Barta bounds for the 3dδ level of NaHe¹²⁺ at R = 0.6

An electron in ℝ³ has H = −½Δ − 11/r_A − 2/r_B in atomic units, with A and B fixed 0.6 apart. With ξ = (r_A+r_B)/0.6 and η = (r_B−r_A)/0.6, 3dδ is ρ²e^(2iφ)f(ξ)g(η), in cylindrical ρ and φ, where f has no node and g has no node. We enclose its energy E without any integral.

Bounds are rounded outwards (lower ones down, upper ones up). Gaps come from the printed bounds.

The atomic ψ = ρ²e^(2iφ)exp(−(11/3)r_A) has Hψ/ψ = −121/18 − 2/r_B, which has no floor. With both cusps, ρ²e^(2iφ)exp(−(11/3)r_A − (2/3)r_B) has Hψ/ψ = −125/18 − (22/9)cos θ, where AB subtends θ at the electron, so −169/18 ≤ E ≤ −9/2.

For E = −(50/9)p², 2r_Ar_B(H−E) acts on fg as the sum of
X = −(ξ²−1)∂² − 6ξ∂ + p²(ξ²−1) − 7.8ξ and Y = −(1−η²)∂² + 6η∂ + p²(1−η²) − 5.4η.
X's lowest eigenvalue α and Y's lowest β grow with p and cancel at 3dδ, so α + β ≥ 0 at some p proves E ≥ −(50/9)p². By Barta's inequality they lie within the ranges of Xf/f and Yg/g for positive trial functions.

From below, take p = 1.265, t = (ξ−1)/(ξ+1) in [0,1), and f = (ξ+1)^(0.09) e^(−1.265ξ)h(t). Then Xf/f has the term (2.53×3.09 − 7.8)ξ ≥ 0.0177, and the rest is −0.4977 − 0.1881t − [t(1−t)²h″ + (3 − 6.88t − 1.18t²)h′]/h. Put h = exp(∫v dt) with v = 0.02. That makes the rest
−0.5577 − 0.0509t + 0.0244t² − 0.0004t³,
which runs from −0.5577 at t = 0 to −0.5846 at 1. Adding the ξ term's 0.0177, α ≥ −0.567.
Put g = exp(∫v dη) with v = 0.91 + 0.12η. Then Yg/g = 1.6002 − 5.4η − 1.6002η² − (1−η²)(0.9481 + 0.2184η + 0.0144η²) + 6η(0.91 + 0.12η)
= 0.6521 − 0.1584η + 0.0535η² + 0.2184η³ + 0.0144η⁴,
whose turning and end values are 0.6600 at η = −1, 0.7211 at −0.60, 0.6116 at 0.41 and 0.7800 at 1. So β ≥ 0.611, α + β ≥ 0.044, and E ≥ −(50/9)(1.265)² ≥ −8.891. Here and below, coefficients are shown rounded, but each step and value uses the exact ones.

From above, take p = 1.256, and f = (ξ+1)^(0.105) e^(−1.256ξ)h(t). Then Xf/f has the term (2.512×3.105 − 7.8)ξ ≤ −0.00024, and the rest is −0.5788 − 0.2210t − [t(1−t)²h″ + (3 − 6.814t − 1.21t²)h′]/h. Put h = exp(∫v dt) with v = 0.028. That makes the rest
−0.6628 − 0.0310t + 0.0354t² − 0.0008t³,
whose turning and end values are −0.6628 at t = 0, −0.6696 at 0.44 and −0.6591 at 1. Adding the ξ term's −0.00024, α ≤ −0.659.
Put g = exp(∫v dη) with v = 0.93 + 0.077η. Then Yg/g = 1.5775 − 5.4η − 1.5775η² − (1−η²)(0.9419 + 0.1432η + 0.0059η²) + 6η(0.93 + 0.077η)
= 0.6356 + 0.0368η − 0.1796η² + 0.1432η³ + 0.0059η⁴,
whose turning and end values are 0.2820 at η = −1, 0.6377 at 0.12, 0.6239 at 0.68 and 0.6420 at 1. So β ≤ 0.642, α + β ≤ −0.017, and E ≤ −(50/9)(1.256)² ≤ −8.764.

At p = 1.265, α's floor −0.567 becomes −0.67 without the coefficient 0.02. At p = 1.265, β's floor 0.611 becomes −4.68 without the coefficient 0.91 and −0.06 without the coefficient 0.12. Without (ξ+1)^(0.09), Xf/f would fall like −0.21ξ and give no bound.

Tuning p and the polynomials in the two exponents, of the listed degrees in t and η, gives these bounds on E. It starts from a fit to the finite-difference results below. The slack is how far the floors lie under α and β at the true p.
degrees | lower | upper | gap/(−E) | slack under α, β | time
0, 0 | −17.9 | −5.0 | 147% | 0.1, 6 | 4 ms
0, 1 | −9.40 | −8.65 | 8.5% | 0.1, 0.6 | 40 ms
1, 2 | −8.821 | −8.782 | 0.44% | 0.0005, 0.03 | 70 ms
1, 3 | −8.8021 | −8.7933 | 0.10% | 0.0005, 0.003 | 70 ms
2, 4 | −8.799570 | −8.799480 | 0.0010% | 1×10⁻⁵, 4×10⁻⁵ | 90 ms
3, 6 | −8.7995250 | −8.7995229 | 2.4×10⁻⁵% | <10⁻⁶, <10⁻⁶ | 0.1 s

Finite differences, uncertified, give E ≈ −8.79952 and α = −β ≈ −0.6298. At degree 2, the best Yg/g touches its floor at −1.00 (weight 0.09) and 0.38 (weight 0.91), the weights being the Lagrange multipliers of the search for the highest floor. As a distribution these have ⟨η⟩ = 0.26 and ⟨η²⟩ = 0.22, against the true 0.25 and 0.19.